BC¹⁰⁺ at a bond length of 0.3: a lower bound from the local energy, built term by term

An electron moves around two fixed nuclei on the z axis: A, of charge 6, at z = −0.15, and B, of charge 5, at z = 0.15. Its distances are a from A and b from B. E is the ground-state energy. In atomic units, without the constant Coulomb energy between A and B,
  H = −∇²/2 + V, with V = −6/a − 5/b.
A large variational calculation gives E ≈ −36.5687 (computed), and the continuum starts at 0. The task is to prove a lower bound without a basis set.

Use the prolate spheroidal coordinates λ = 10(a + b)/3 and μ = 10(a − b)/3, and let p = λ² − μ², so that λ ≥ 1, −1 ≤ μ ≤ 1 and V = 20μ/(3p) − 220λ/(3p). The lowest state is unique and has no nodes, so it is a function of λ and μ. With Δ = ∇²,
  |∇λ|² = 400(λ² − 1)/(9p), |∇μ|² = 400(1 − μ²)/(9p), ∇λ·∇μ = 0, Δλ = 800λ/(9p), Δμ = −800μ/(9p).

The local energy of φ = exp(−S) is
  W = Hφ/φ = V + ΔS/2 − |∇S|²/2.
For any state ψ of this form, integration by parts gives ⟨ψ|H − W|ψ⟩ = ∫|∇ψ − ψ∇φ/φ|²/2 ≥ 0, so E ≥ inf W (Barta's inequality). Here S must be finite inside the region. It may have cusps, but no kink across a surface, which would add a delta function to W. W is concave in the coefficients of S, so optimizing them is a convex problem with one constraint for each configuration, and only a few constraints are active. Adding a multiple of f to S changes W at the rate Δf/2 − ∇S·∇f. It can raise the best bound by at most its coefficient times the sum of these rates, weighted by the active constraints' Lagrange multipliers. Limits are for ε → 0⁺. Where W diverges, the constraint is that its leading coefficient is not negative, and the rates are those of that coefficient. The rates use the printed coefficients. Multipliers and optimized values are only computed. The multipliers add up to 1, apart from those where W diverges, and negligible ones are left out. “Proved” means that W ≥ the bound, with its denominators cleared, was verified rigorously for all configurations by Bernstein subdivision. Proved bounds are rounded down, and the gaps and their percentages come from the bounds and E as printed.

Start with S = αλ + βμ, for which
  W = −200α²(λ² − 1)/(9p) − 200β²(1 − μ²)/(9p) + 20(20α − 33)λ/(9p) + 20(3 − 20β)μ/(9p).
With β = 0.15 and α = 1.65, E ≥ −61 is proved, which leaves a gap of 24 to the computed E.
At the optimum, the active constraints are:
  (1) λ = 3, μ = 1 (on the axis, 0.30 from B): W = −200α²/9 + 50α/3 − 50β/9 − 80/3, multiplier 1
  (2) λ = 1, μ = ε − 1 (at A): εW → 200α/9 + 200β/9 − 40, multiplier 1.4
  (3) λ = 1 + ε, μ = 1 (at B): εW → 200α/9 − 200β/9 − 100/3, multiplier 1.1
Constraint (1) lies on μ = 1, where
  W = −200α²/9 + 20(3 − 20β)/(9(λ² − 1)) + 20(20α − 33)λ/(9(λ² − 1)).

Each new term comes from a scan of simple ones, with constants sized from the variational wave function. Every candidate in turn is added, with all the coefficients roughly optimized, and one is picked by how much of the gap it closes, with a penalty for a long Δf. The other candidates shown are sampled afterwards, favouring those that gain, but leaving out any that beat it or nearly tie. Pairs of the candidates shown are tried too, though some may be skipped. A pair is kept only if it looks clearly better than those tried that include the term picked and have no tiny coefficient. The search also tries dropping a term that it added earlier, or changing any constant in it. These tries are reported only when they are adopted.

Round 1. About 50 candidates are tried for a term γf, including these:
  f = 1/(4 − μ), Δf = (800(1 − μ²)/(4 − μ)³ − 800μ/(4 − μ)²)/(9p).
  f = μ⁶, Δf = 800(5μ⁴ − 7μ⁶)/(3p).
  f = ln(4 + μ), Δf = (400(μ² − 1)/(4 + μ)² − 800μ/(4 + μ))/(9p).
  f = ln(3 − μ²), Δf = (800(3μ² − 1)/(3 − μ²) + 1600(μ⁴ − μ²)/(3 − μ²)²)/(9p).
  f = μ², Δf = 800(1 − 3μ²)/(9p).
  f = μ/(5 + λ), Δf = (−800μ/(5 + λ) − 800λμ/(5 + λ)² + 800μ(λ² − 1)/(5 + λ)³)/(9p).
With all the coefficients optimized again:
  f | rates at (1), (2), (3) | weighted sum | best γ | bound
  1/(4 − μ) | −0.62, 0.89, −2.5 | −2.1 | −19 | −39.1
  μ⁶ | −33, −130, −130 | −360 | −0.088 | −46.5
  ln(4 + μ) | −1.1, 7.4, −4.4 | 4.4 | 8.7 | −39.6
  ln(3 − μ²) | 5.6, 22, 22 | 61 | 0.71 | −39.2
  μ² | −11, −44, −44 | −120 | −0.28 | −38.0
  μ/(5 + λ) | 0.28, 4.3, −4.3 | 1.6 | no gain (meaning under about 1% of what is left to gain)
Keep μ², so that S = αλ + βμ + γμ².
With γ = −0.28, β = 0.2 and α = 1.19, E ≥ −37.99 is proved, which leaves a gap of 1.4.
At the optimum, the active constraints are:
  (1) λ = 1.51, μ = −0.58 (0.14 from A): multiplier 0.85
  (2) λ = 1.51, μ = 0.94 (0.086 from B): multiplier 0.15

Round 2. About 45 candidates are tried for a term δf, including these:
  f = λ/(2 + λ), Δf = (800λ/(2 + λ) + 800(1 − 2λ²)/(2 + λ)² + 800(λ³ − λ)/(2 + λ)³)/(9p).
  f = ln(2 − μ), Δf = (800μ/(2 − μ) − 400(1 − μ²)/(2 − μ)²)/(9p).
  f = μ⁶.
  f = ln(λ), Δf = 400(1/λ² + 1)/(9p).
  f = ln(10 + λ²), Δf = (800(3λ² − 1)/(10 + λ²) + 1600(λ² − λ⁴)/(10 + λ²)²)/(9p).
With all the coefficients optimized again:
  f | rates at (1), (2) | weighted sum | best δ | bound
  λ/(2 + λ) | −1.4, −2.0 | −1.5 | −0.50 | −37.26
  ln(2 − μ) | −3.2, 25 | 1.0 | 0.33 | −37.81
  μ⁶ | 24, −83 | 8.0 | no gain
  ln(λ) | −6.6, −9.2 | −7.0 | −0.094 | −37.37
  ln(10 + λ²) | 1.4, 2.0 | 1.5 | 0.44 | −37.30
Keep λ/(2 + λ), so that S = αλ + βμ + γμ² + δλ/(2 + λ).
With δ = −0.5, γ = −0.28, β = 0.209 and α = 1.263, E ≥ −37.27 is proved, which leaves a gap of 0.70.
At the optimum, the active constraints are:
  (1) λ = 1.89, μ = −0.58 (0.20 from A): multiplier 0.82
  (2) λ = 1.04, μ = −0.58 (0.069 from A): multiplier 0.15
  (3) λ = 1.07, μ = 0.94 (0.020 from B): multiplier 0.03

Round 3. About 35 candidates are tried for a term ηf, including these:
  f = μ/(5 + λ).
  f = ln(1 + μ²), Δf = (800(1 − 3μ²)/(1 + μ²) + 1600(μ⁴ − μ²)/(1 + μ²)²)/(9p).
  f = μ²/(0.5 + λ), Δf = (800(1 − 3μ²)/(0.5 + λ) − 800λμ²/(0.5 + λ)² + 800μ²(λ² − 1)/(0.5 + λ)³)/(9p).
  f = μ³, Δf = 800(μ − 2μ³)/(3p).
  f = μ²/(1 + μ²), Δf = (800(1 − 3μ²)/(1 + μ²) + 800(7μ⁴ − 5μ²)/(1 + μ²)² + 3200(μ⁴ − μ⁶)/(1 + μ²)³)/(9p).
  f = ln(2 + μ), Δf = (400(μ² − 1)/(2 + μ)² − 800μ/(2 + μ))/(9p).
With all the coefficients optimized again:
  f | rates at (1), (2), (3) | weighted sum | best η | bound
  μ/(5 + λ) | 0.19, 3.1, −29 | −0.25 | no gain
  ln(1 + μ²) | 0.70, 3.0, −150 | −3.5 | −0.093 | −37.00
  μ²/(0.5 + λ) | 4.1, 8.0, −220 | −2.0 | no gain
  μ³ | −13, −55, −350 | −29 | −0.023 | −36.90
  μ²/(1 + μ²) | −2.0, −8.9, −86 | −5.6 | −0.057 | −36.99
  ln(2 + μ) | −0.076, −0.33, −53 | −1.7 | −0.39 | −36.75
Keep ln(2 + μ), so that S = αλ + βμ + γμ² + δλ/(2 + λ) + η ln(2 + μ).
With η = −0.4, δ = −0.515, γ = −0.334, β = 0.3942 and α = 1.2523, E ≥ −36.751 is proved, which leaves a gap of 0.18.
At the optimum, the active constraints are:
  (1) λ = 1.9, μ = 0.65 (0.19 from B): multiplier 0.43
  (2) λ = 1.05, μ = −0.51 (0.081 from A): multiplier 0.2
  (3) λ = 1.9, μ = −1 (on the axis, 0.14 from A): multiplier 0.17
  (4) λ = 1.9, μ = −0.5 (0.21 from A): multiplier 0.15
  (5) λ = 1.06, μ = 0.65 (0.062 from B): multiplier 0.05
Constraint (3) lies on μ = −1, where
  W = 400δλ/(9(2 + λ)(λ² − 1)) − 400δ/(9(2 + λ)²) − 400δλ²/(9(2 + λ)²(λ² − 1)) + 400δλ/(9(2 + λ)³) + 20(20β − 40γ + 20η − 3)/(9(λ² − 1)) + 20(20α − 33)λ/(9(λ² − 1)) − 200(α + δ/(2 + λ) − δλ/(2 + λ)²)²/9.

Round 4. About 35 candidates are tried for a term ζf, including these:
  f = μ²/(5 + λ), Δf = (800(1 − 3μ²)/(5 + λ) − 800λμ²/(5 + λ)² + 800μ²(λ² − 1)/(5 + λ)³)/(9p).
  f = ln(3 + λ²), Δf = (800(3λ² − 1)/(3 + λ²) + 1600(λ² − λ⁴)/(3 + λ²)²)/(9p).
  f = ln(0.3 + μ²), Δf = (800(1 − 3μ²)/(0.3 + μ²) + 1600(μ⁴ − μ²)/(0.3 + μ²)²)/(9p).
  f = ln(λ² + μ²), Δf = 800(2 + λ² + μ²)/(9(λ² + μ²)²).
With all the coefficients optimized again:
  f | rates at (1), (2), (3), (4), (5) | weighted sum | best ζ | bound
  μ²/(5 + λ) | −0.057, 4.6, −4.4, 1.3, −2.0 | 0.24 | no gain
  ln(3 + λ²) | −10.1, 25.8, −12.3, −9.54, 30.8 | −1.2 | −0.0086 | −36.743
  ln(0.3 + μ²) | −15, −11, −26, −2.1, −70 | −17 | −0.0058 | −36.670
  ln(λ² + μ²) | −23.6, 84.6, −29.6, −21.6, 59.5 | 1.5 | no gain
Keep ln(0.3 + μ²), so that S = αλ + βμ + γμ² + δλ/(2 + λ) + η ln(2 + μ) + ζ ln(0.3 + μ²).
With ζ = −0.006, η = −0.318, δ = −0.52, γ = −0.3102, β = 0.3528 and α = 1.2513, E ≥ −36.672 is proved, which leaves a gap of 0.10.

In all, S = 1.2513λ + 0.3528μ − 0.3102μ² − 0.52λ/(2 + λ) − 0.318 ln(2 + μ) − 0.006 ln(0.3 + μ²)
gives E ≥ −36.672. The gap is 0.42% of the first one, and 0.28% of the binding energy. Optimized, all the terms give −36.670, and leaving out one that was added earlier would give:
  without μ²: −39.1
  without λ/(2 + λ): −37.39
  without ln(2 + μ): −37.01